Ground-state bootstrap of an anharmonic well in a magnetic field

A spinless particle of unit mass and charge moves in ℝ³, with ħ = 1, in a uniform field B = 0.5 along z. H = ½(p − A)² + V, with A = ½B(−y, x, 0) and
  V = −(x² + y² + z²) + (x² + y² + z²)².
Bound the ground energy E₀ on both sides.

Bounds, including those on V and trial energies, are rounded outwards (lower ones down, upper ones up). Widths and growth factors come from the printed numbers, and keep two significant digits.

Expanded,
  H = 0.5p_x² + 0.5p_y² + 0.5p_z² − 0.25xp_y + 0.25yp_x + x⁴ + 2x²y² + 2x²z² + y⁴ + 2y²z² + z⁴ − 0.96875x² − 0.96875y² − z².
Means are averaged over the symmetries z → −z; (x, y) → (−x, −y); y → −y with complex conjugation; (x, y) → (y, −x). H also conserves xp_y − yp_x. The equations of motion are
  i[H, x] = p_x + 0.25y
  i[H, y] = p_y − 0.25x
  i[H, z] = p_z
  i[H, p_x] = 0.25p_y − 4x³ − 4xy² − 4xz² + 1.9375x
  i[H, p_y] = −0.25p_x − 4x²y − 4y³ − 4yz² + 1.9375y
  i[H, p_z] = −4x²z − 4y²z − 4z³ + 2z
and stationarity gives
  O = xp_x: (16⟨p_x²⟩ + 4⟨xp_y⟩ + 4⟨yp_x⟩ − 64⟨x⁴⟩ − 64⟨x²y²⟩ − 64⟨x²z²⟩ + 31⟨x²⟩)/16 = 0
  O = yp_y: (16⟨p_y²⟩ − 4⟨xp_y⟩ − 4⟨yp_x⟩ − 64⟨x²y²⟩ − 64⟨y⁴⟩ − 64⟨y²z²⟩ + 31⟨y²⟩)/16 = 0
  O = zp_z: ⟨p_z²⟩ − 4⟨x²z²⟩ − 4⟨y²z²⟩ − 4⟨z⁴⟩ + 2⟨z²⟩ = 0
No operator lowers the ground energy, so ⟨O†[H, O]⟩ ≥ 0:
  O = x − iy: −⟨xp_y⟩ + ⟨yp_x⟩ + 0.25⟨x²⟩ + 0.25⟨y²⟩ + 1 ≥ 0
  O = p_x + ip_y: (−4⟨p_x²⟩ − 4⟨p_y²⟩ + 64⟨x³p_y⟩ − 64⟨x²yp_x⟩ + 64⟨xy²p_y⟩ + 64⟨xz²p_y⟩ − 64⟨y³p_x⟩ − 64⟨yz²p_x⟩ − 31⟨xp_y⟩ + 31⟨yp_x⟩ + 128⟨x²⟩ + 128⟨y²⟩ + 64⟨z²⟩ − 31)/16 ≥ 0
  O = p_x − ip_y: (4⟨p_x²⟩ + 4⟨p_y²⟩ − 64⟨x³p_y⟩ + 64⟨x²yp_x⟩ − 64⟨xy²p_y⟩ − 64⟨xz²p_y⟩ + 64⟨y³p_x⟩ + 64⟨yz²p_x⟩ + 31⟨xp_y⟩ − 31⟨yp_x⟩ + 128⟨x²⟩ + 128⟨y²⟩ + 64⟨z²⟩ − 31)/16 ≥ 0
  O = p_x − ix: (−32⟨p_x²⟩ + 8⟨xp_y⟩ − 8⟨yp_x⟩ − 128⟨x⁴⟩ − 128⟨x²y²⟩ − 128⟨x²z²⟩ + 254⟨x²⟩ + 64⟨y²⟩ + 64⟨z²⟩ − 15)/32 ≥ 0
  O = p_z − iz: −⟨p_z²⟩ − 4⟨x²z²⟩ − 4⟨y²z²⟩ − 4⟨z⁴⟩ + 2⟨x²⟩ + 2⟨y²⟩ + 8⟨z²⟩ − 0.5 ≥ 0
Products of x and p are Weyl-ordered.

The lowest Landau level and V ≥ −0.251, which a sum of squares proves, give E₀ ≥ −0.001. With mixed moments, H equals 1 + Σ v†Gv, where the positive pivots of G's Gaussian elimination show that it is a sum of squares:
  v = (x² + y² + z², 1), G = [1, −1; −1, 1.1], pivots ≈ 1.0, 0.10
    v†Gv = x⁴ + 2x²y² + 2x²z² + y⁴ + 2y²z² + z⁴ − 2x² − 2y² − 2z² + 1.1
  v = (p_y, ip_x, iy, x), G = [0.5, −0.1, −0.7, −0.125; −0.1, 0.5, 0.125, 0.7; −0.7, 0.125, 1.03125, 0.2; −0.125, 0.7, 0.2, 1.03125], pivots ≈ 0.50, 0.48, 0.051, 0.0089
    v†Gv = 0.5p_x² + 0.5p_y² − 0.25xp_y + 0.25yp_x + 1.03125x² + 1.03125y² − 1.4
  v = (ip_z, z), G = [0.5, 0.7; 0.7, 1], pivots ≈ 0.50, 0.020
    v†Gv = 0.5p_z² + z² − 0.7
So E₀ ≥ 1.

By themselves, squares O†O with O above weight 2 add nothing, since their leading terms can't cancel. They count in the rows that impose both ⟨O†O⟩ ≥ 0 and ⟨O†[H, O]⟩ ≥ 0. The weights are 1 for x, y and z and 2 for each momentum. The table has the least and greatest ⟨H⟩ that the constraints allow, for all O up to a weight, from exactly checked semidefinite duals. The width between them is relative to E₀ − min V ≈ 1.88.

constraints | free moments | lower | upper | width | seconds
squares only | 9 | 1.14 | none | — | 0.03
both, weight 2 | 9 | 1.14 | 2.23 | 0.58 | 0.06
both, weight 3 | 22 | 1.6239 | 1.74 | 0.062 | 0.2
both, weight 4 | 44 | 1.6304831 | 1.6317 | 6.5×10⁻⁴ | 0.8
both, weight 5 | 83 | 1.63048808 | 1.63048821 | 6.9×10⁻⁸ | 6

A trial state with 24 oscillator states a mode gives E₀ ≤ 1.63048818. With constraints left out at weight 4, each bound's distance from the opposite end of the best interval, [1.63048808, 1.63048818], grows by the factor in brackets:

restriction | lower | upper
momenta appear in no product | 1.607 (×4600) | 2.23 (×490)
no product of two momenta | 1.63015 (×67) | 1.6327 (×1.8)
no O above weight 2 mixes variables | 1.571 (×12000) | 1.85 (×180)
⟨O†[H, O]⟩ ≥ 0 only to weight 3, stationarity kept | 1.6239 (×1300) | 1.74 (×90)
⟨O†O⟩ only to weight 3 | 1.62957 (×180) | 1.649 (×15)

With ⟨H⟩ at most the trial state's energy, the constraints bound other means, beside uncertified values.

mean of | certified at weight 4 | an optimum with squares only
L = xp_y − yp_x | [−0.00001, 0.00001] | 0 within 10⁻⁴
x² + y² | [0.56607, 0.56611] | 0.68
(x² + y²)² | [0.58335, 0.58338] | 0.56

The trial states (x + iy)ᵐ exp(−(x² + y²)/4v − z²/1.08) have energies
  m = 0: 0.25/v + 111149/270000 − 0.8575v + 8v² ≤ 1.690 at v = 0.27
  m = 1: 0.5/v + 43649/270000 − 1.715v + 24v² ≤ 3.211 at v = 0.23
At B = 0, weight 4 and a trial state put the ground energy in [1.612731, 1.612737], so the diamagnetic shift is in [0.01775108, 0.01775718]. In other fields, at weight 4, with ⟨xp_y − yp_x⟩ in [−0.0001, 0.0002] in each:

B | E₀
0.25 | [1.6171, 1.6188]
0.75 | [1.65250, 1.65341]
1 | [1.68301, 1.68375]